Delsarte–Yudin bounds for 78 pure states on ℂP⁷ with the Yukawa repulsion exp(−1.5r)/r

N = 78 pure states of a system with 8 levels act as classical particles. Unit vectors x and y have the distance r = √(1 − |⟨x,y⟩|²). The energy E sums exp(−1.5r)/r over all 3003 pairs, and E₀ is its minimum.

Bounds are rounded outwards (lower ones down, upper ones up). Gaps come from the printed bounds.

Write exp(−1.5r)/r as f(t), with t = |⟨x,y⟩|². The zonal polynomials of ℂP⁷ are P₁ = (8t − 1)/7, P₂ = (45t² − 18t + 1)/28, P₃ = (220t³ − 165t² + 30t − 1)/84, P₄ = (1001t⁴ − 1144t³ + 396t² − 44t + 1)/210, … By the addition theorem, each structure factor S_k = 1 + (1/39) Σ_pairs P_k(t) is a sum of squares. For h = Σ c_k P_k,
E = 3042 c₀ − 39 h(1) + Σ_pairs (f − h) + 39 Σ_(k≥1) c_k S_k,
so E₀ ≥ 3042 c₀ − 39 h(1) if h ≤ f and c₁, c₂, … ≥ 0.

Where should h touch f? The uniform moments are ⟨t^j⟩ = 1/8, 1/36, 1/120, … If S₁ to S_m vanished, a particle's 77 partners would have Σ t^j = 78⟨t^j⟩ − 1 = 35/4, 7/6, −7/20, … up to j = m. Rule m, the Gauss or Radau quadrature for these sums, puts w partners at each root t of a polynomial. As f's derivatives are nonnegative, its Hermite interpolant there is an h ≤ f. Each has c_k ≥ 0, and proves E₀ ≥ 39 Σ w f. The last column is the rule's own 1 + Σ w P_(m+1)(t), which no real configuration can make negative. All entries are calculated from the unrounded t and w.
m | polynomial | t (w) | f(t) | lower bound | S_(m+1)
1 | 44t − 5 | 0.114 (77) | 0.2588 | 777.02 | −0.28
2 | t(15t − 2) | 0 (11.38), 2/15 (65.63) | 0.2231, 0.2658 | 779.361 | 1.3
At m = 3, 15t² + 42t − 5 has a root outside (0, 1). Rule 2 has S₄ = 0.98, S₅ = 0.95, S₆ = 1.0, S₇ = 0.98, S₈ = 1.0, and nothing negative up to k = 14, so by duality those degrees add nothing.

For an explicit h of degree 2, round the nodes to 0, 0.15, 0.15 (doubled where h is tangent). Calculated unrounded and shown to 6 decimals, f's divided differences are
order 0: 0.22313, 0.272076, 0.272076
order 1: 0.326309, 0.381376
order 2: 0.367118
h = 0.22313 + 0.326309t + 0.367118t(t − 0.15)
= 0.22313 + 0.271241t + 0.367118t²
= 0.267233 + 0.365827 P₁ + 0.228429 P₂.
Here f − h = t(t − 0.15)² f⁽³⁾(ξ)/6 ≥ 0, h(1) = 0.861489 and E₀ ≥ 779.32.

The best of 445 numerical descents has, numerically, 78 inequivalent sites, with t from 0.0002 to 0.231. Its verified energy gives 779.361 ≤ E₀ ≤ 779.661. Random positions average 807.44, so the correlation energy (the amount that the upper bound saves) is 27.78. Relative to the correlation energy, the gap is 9.5% at degree 1 and 1.1% at 2.

Of the remaining gap of 0.300, Σ (f − h) supplies 71.6% (all shares are uncertified, and from unrounded values). Here the trial's pairs are assigned to the relaxed optimum's nearest shell in t:
r | partners, relaxed | partners, trial | share of gap
0.931 | 65.6 | 62.77 | 52.7%
1.000 | 11.4 | 14.23 | 18.9%
The S_k supply 28.4%. Forbidding P_k at degree 2 adds the last column to the relative gap. A 0 means zero within the solvers' tolerance.
k | c_k | relaxed S_k | trial S_k | share of gap | loss
1 | 0.363 | 0 | 2.2×10⁻⁵ | 0.1% | 393%
2 | 0.220 | 0 | 0.0098 | 28.3% | 8.4%

No slack term can exceed the gap, so a ground state has every r ≥ 0.5 (by interval bounds on the last f − h; the trial's least is 0.877) and S₁ ≤ 0.300/(39c₁) ≤ 0.022.